22 + 2 + 2 unequal charges on the sphere S³ with the Coulomb repulsion 1/r

26 classical particles lie on the unit sphere in ℝ⁴: 22 of kind A with charge q = 1, 2 of kind B with charge q = 3 and 2 of kind C with charge q = 6. A pair at chord distance r has the energy qq′ times 1/r. Enclose the lowest total energy E₀.

Bounds are rounded outwards (lower ones down, upper ones up). Unless stated otherwise, gaps come from the printed bounds.

With t = x·y = 1 − r²/2, two unit charges have f(t) = 1/(2 − 2t)^(1/2). The zonal polynomials of S³ are P₁ = t, P₂ = (4t² − 1)/3, P₃ = 2t³ − t, P₄ = (16t⁴ − 12t² + 1)/5, … By the addition theorem, Σ_ij z_i z_j P_k(t_ij) ≥ 0 for any weights z.

First take z = q. Then any h = Σ c_k P_k ≤ f with c₁, c₂, … ≥ 0 gives E₀ ≥ [1600c₀ − 112h(1)]/2, as Σq = 40 and Σq² = 112. That is the Delsarte–Yudin problem for M = 100/7 ≈ 14.286 equal particles. If their low multipoles vanished, a particle's partners would have Σ t^j = M⟨t^j⟩ − 1, with the uniform average ⟨t^j⟩, that is −1, 2.5714, −1, 0.7857, −1, … The best h of degree m touches f at the nodes t of their Gauss or Radau rule, with weights w, and proves 56 Σ w f. The table uses the unrounded t and w.
m | t (w) | f(t) | lower bound
1 | −0.075 (13.29) | 0.6819 | 507.3
2 | −1 (2.39), 0.128 (10.89) | 0.5000, 0.7572 | 528.8
3 | −0.603 (5.35), 0.280 (7.94) | 0.5584, 0.8336 | 537.7
4 | −1 (0.1), −0.587 (5.33), 0.284 (7.85) | 0.5000, 0.5613, 0.8356 | 537.9

A single h touches f at the same t for all pairs, whatever their charges. Instead give pairs of the kinds a and b their own h_ab = c_ab + Σ G_k[a, b] P_k ≤ f. If the matrices G_k are positive semidefinite, each multipole term T_k = ½ Σ_ij q_i q_j G_k[a_i, a_j] P_k(t_ij) is nonnegative, and E is a constant plus Σ_pairs qq′(f − h_ab) + Σ T_k. A certificate of degree 3, checked in interval arithmetic, is
h_AA = 0.78842 + 0.5048 P₁ + 0.3094 P₂ + 0.1633 P₃
h_AB = 0.78439 + 0.4674 P₁ + 0.2573 P₂ + 0.1031 P₃
h_AC = 0.77255 + 0.4214 P₁ + 0.1983 P₂ + 0.0606 P₃
h_BB = 0.77587 + 0.4329 P₁ + 0.214 P₂ + 0.0652 P₃
h_BC = 0.76203 + 0.3902 P₁ + 0.1649 P₂ + 0.0383 P₃
h_CC = 0.74723 + 0.3518 P₁ + 0.1271 P₂ + 0.0226 P₃
The G_k pass an exact positivity test, with determinants 1.2×10⁻⁹, 2.9×10⁻¹¹, 1.7×10⁻⁹. The constant is qq′c_ab for each pair, less ½q² Σ_k G_k[a, a] for each particle:
E₀ ≥ 231 × 0.78842 + 132 × 0.78439 + 264 × 0.77255 + 9 × 0.77587 + 72 × 0.76203 + 36 × 0.74723 − 11 × 0.9775 − 9 × 0.7121 − 36 × 0.5015 = 543.15157.

Semidefinite programs give the best certificates. The middle columns are the dual optimum's nearest shell with at least 0.05 partners, as t (partners), and are uncertified.
degree | A around A | A around B | A around C | B around B | B around C | C around C | lower bound | seconds
1 | 0.017 (21) | −0.035 (22) | −0.118 (22) | −0.09 (1) | −0.178 (2) | −0.273 (1) | 508.6 | 0.1
2 | 0.269 (17.59) | 0.186 (16.41) | 0.051 (17.46) | 0.096 (1) | −0.053 (2) | −0.221 (1) | 531.3 | 0.2
3 | 0.499 (10.82) | 0.362 (11.89) | 0.13 (16.97) | 0.216 (1) | −0.02 (1.62) | −0.25 (0.45) | 543.17 | 0.2
4 | 0.565 (8.66) | 0.38 (12.43) | 0.189 (14.45) | 0.198 (0.51) | 0.002 (1.31) | −0.215 (0.96) | 545.93 | 0.3
6 | 0.615 (6.71) | 0.431 (10.75) | 0.249 (12.02) | 0.218 (0.25) | 0.024 (1.34) | −0.163 (0.88) | 547.689 | 0.4
10 | 0.615 (6.77) | 0.431 (10.6) | 0.249 (11.76) | 0.216 (0.38) | 0.025 (1.32) | −0.163 (1) | 547.692 | 0.8
18 | 0.615 (6.77) | 0.431 (10.59) | 0.249 (11.76) | 0.216 (0.39) | 0.025 (1.32) | −0.163 (1) | 547.692 | 1.4

The best of 800 numerical descents has its nearest pairs in these ranges (up to four in a row).
pairs | t (partners) | energy of all such pairs
A around A | 0.7 to 0.49 (6.36), 0.42 to 0.37 (0.36), 0.28 to −0.92 (14.27) | 183.081
A around B | 0.51 to 0.42 (9), 0.35 to 0.3 (2), −0.02 (1), −0.12 to −0.2 (5) | 103.022
A around C | 0.32 to 0.17 (12), −0.27 (1), −0.43 to −0.6 (7), −0.83 (1) | 186.598
B around B | −0.34 (1) | 5.494
B around C | 0.05 (1), −0.58 (1) | 46.404
C around C | −0.18 (1) | 23.424
So 547.692 ≤ E₀ ≤ 548.023. Relative to the correlation energy (the 83.50 saved over random positions), the gap is 12% with a single h of degree 4, and with matrices 47% at degree 1, 20% at 2, 5.8% at 3, 2.5% at 4, 0.40% at 6, 0.40% at 10 and 0.40% at 18.

From unrounded values, the last gap comes from f − h on AA pairs (44%), f − h on AB pairs (15%), f − h on AC pairs (11%), T₆ (10%) and other terms, each no larger (20% in all). In the degree-18 certificate, the top eigenvectors of G₁, G₂, …, times the charges, weight a C 4.71, 3.2, 1.44, −0.25, −1.49, −1.79 times as much as an A, against the charge ratio 6.